Sturmian bounds for H₁₈¹⁷⁺ as an octahedron with a larger concentric cuboctahedron

Nuclei 1–6 (charge 1) are 0.8 from the origin along ±x, ±y and ±z; nuclei 7–18 (charge 1) are 1.2 from the origin along the permutations of (±1,±1,0). They are held fixed. An electron in ℝ³, at distances r₁, …, r₁₈ from them, has H = −½Δ − 1/r₁ − … − 1/r₁₈ in atomic units. We enclose its ground energy E.

Certified bounds are rounded outwards (lower ones down, upper ones up), and the ratios Mv/v up for E's lower bound and down for its upper one. Gaps and percentages of −E come from the printed bounds.

The point group Oh makes the sites within {1–6} and {7–18} equivalent. The table gives the distances Rᵢⱼ, the potential of the other charges Zⱼ, and ⟨H⟩ (rounded up) in each nucleus's own 1s orbital. Distances, overlaps and matrices are shown rounded, but used unrounded.
site | to 1–6 | to 7–18 | Σ Zⱼ/Rᵢⱼ | 1s energy
1 | 1.13 (×4), 1.6 | 0.850 (×4), 1.44 (×4), 1.85 (×4) | 13.8 | −11.3
7 | 0.850 (×2), 1.44 (×2), 1.85 (×2) | 1.2 (×4), 1.70 (×2), 2.08 (×4), 2.4 | 11.7 | −10.2
Site 1 gives E ≤ −11.3, and merging all 18 units of charge gives E ≥ −162.

In the inner product of −½Δ + k²/2, k/rᵢ = Σₙ Pᵢₙ/n, where Pᵢₙ projects on the n² Sturmians of shell n about site i (hydrogen orbitals, all with exponent k). So H ≥ −k²/2 exactly when K = Σ ZᵢPᵢₙ/n is at most k (Birman–Schwinger). Past shell N, replacing 1/n by 1/(N+1) raises K and gives a lower bound on E, while replacing it by 0 gives an upper bound. As Σₙ Pᵢₙ = 1, either leaves a finite matrix.

For N = 1, K ≤ 9 + ½Σ ZᵢPᵢ₁, and that sum's nonzero eigenvalues are those of Mᵢⱼ = S(Rᵢⱼ)Zⱼ, with the overlap S(R) = (1+kR)e^(−kR). For a positive v, the top one lies between the least and greatest (Mv)ᵢ/vᵢ (Collatz–Wielandt). At k = 9.6, S(0.850) = 0.0026 and the rest are under 0.0005. With v = 1 the greatest ratio is 1.012. So K ≤ 9 + 1.012/2 ≤ 9.6, and E ≥ −46.08.
For the upper bound, K ≥ Σ ZᵢPᵢ₁. At k = 2.85, S(0.850) = 0.304, S(1.13) = 0.168, S(1.2) = 0.145, S(1.44) = 0.084, S(1.6) = 0.058, S(1.70) = 0.046, S(1.85) = 0.032, S(2.08) = 0.019 and S(2.4) = 0.0084. Here are M, with its columns summed over equivalent sites, and a v:
M | 1–6 | 7–18 | v | Mv/v
1 | 1.730 | 1.677 | 4 | 2.988
7 | 0.839 | 1.753 | 3 | 2.871
So K reaches 2.871 ≥ 2.85, and E ≤ −4.06125.

For N = 2, K ≤ 6 + Σ Zᵢ(2Pᵢ₁/3 + Pᵢ₂/6). The ground state is positive, hence symmetric, which leaves 6 functions: the 1s, the 2s and the 2p that points away from the centroid, each summed over equivalent sites and divided by the root of their number. With w = kR, overlaps along a bond are e^(−w) times −2w²/3 (1s, 2s), 1+w−2w²/3+w³/3 (2s, 2s), 2w(1+w)/3 (1s, facing 2p), w(1+w−w²)/3 (2s, facing 2p), 1+w−w³/3 (parallel 2pσ) and 1+w+w²/3 (2pπ). At k = 6.8, let G be the Gram matrix, and d be 6.8 − 6 divided by 2Zᵢ/3 or Zᵢ/6. Then G ≤ diag(d) proves K ≤ k.
G | 1s on 1–6 | 2s on 1–6 | 2p on 1–6 | 1s on 7–18 | 2s on 7–18 | 2p on 7–18 | d
1s on 1–6 | 1.016 | −0.073 | −0.059 | 0.061 | −0.206 | −0.181 | 1.2
2s on 1–6 | −0.073 | 1.227 | 0.174 | −0.206 | 0.473 | 0.376 | 4.8
2p on 1–6 | −0.059 | 0.174 | 1.164 | 0.006 | 0.004 | 0.113 | 4.8
1s on 7–18 | 0.061 | −0.206 | 0.006 | 1.011 | −0.053 | −0.030 | 1.2
2s on 7–18 | −0.206 | 0.473 | 0.004 | −0.053 | 1.178 | 0.098 | 4.8
2p on 7–18 | −0.181 | 0.376 | 0.113 | −0.030 | 0.098 | 1.084 | 4.8
diag(d) − G has the positive pivots 0.184, 3.54, 3.61, 0.154, 3.14 and 3.30, so E ≥ −23.12.

More shells, with k tuned, give these bounds in interval arithmetic. Only functions invariant under Oh are needed, as the ground state is positive.
N | functions | tail 18/(N+1) | lower | upper | gap/(−E) | time
1 | 2 | 9 | −45.2 | −4.1 | 272% | 20 ms
2 | 6 | 6 | −22.8 | −7.3 | 103% | 10 ms
3 | 13 | 9/2 | −16.8 | −10.3 | 43% | 10 ms
4 | 23 | 18/5 | −15.5 | −12.8 | 18% | 10 ms
6 | 58 | 18/7 | −15.11 | −14.91 | 1.3% | 20 ms
8 | 116 | 2 | −15.096 | −15.070 | 0.17% | 20 ms
12 | 327 | 18/13 | −15.0895 | −15.0832 | 0.042% | 90 ms
16 | 704 | 18/17 | −15.0883 | −15.0857 | 0.017% | 0.4 s
20 | 1295 | 6/7 | −15.0879 | −15.0865 | 0.0093% | 2.0 s
From N = 12 to 20 the gap falls like N^−2.9. The upper bound passes site 1's −11.3 by N = 4. An uncertified Ritz calculation in 576 Gaussians gives −15.0859, a weaker upper bound.

A cut only misprices the weight beyond it. Here, uncertified, are the N = 20 trial state's weights ⟨Pᵢₙ⟩ in percent, the Gaussians' ⟨1/rᵢ⟩ = −∂E/∂Zᵢ, and the same derivative of the N = 2 lower bound.
site | n=1 | 2 | 3 | 4 | 5 | 6 | n>6 | ⟨1/rᵢ⟩ | at N=2
1 | 7.4 | 20.8 | 30.9 | 26.5 | 11.7 | 2.1 | 0.6 | 1.15 | 2.52
7 | 1.5 | 7.6 | 20.5 | 29.9 | 24.6 | 11.9 | 4.0 | 0.826 | 2.26
So ⟨−½Δ⟩ ≈ −15.09 + 6×1.15 + 12×0.826 ≈ 1.7. Cutting only some sites from 16 shells to 2 drops the lower bound from −15.09 to −19.49 for {7–18} (29% of −E) and −16.02 for {1–6} (6.2%).

Changing the charge of {7–18}, at N = 16:
charge | E
0.25 | [−7.6870, −7.6855]
0.5 | [−10.1456, −10.1438]
0.75 | [−12.6134, −12.6113]
1 | [−15.0883, −15.0857]
1.25 | [−17.5691, −17.5658]
1.5 | [−20.0552, −20.0509]
E is concave in it, with slope −12⟨1/r₇⟩. So the chords from 1 to 0.75 and 1.25 prove 0.82 ≤ ⟨1/r₇⟩ ≤ 0.828.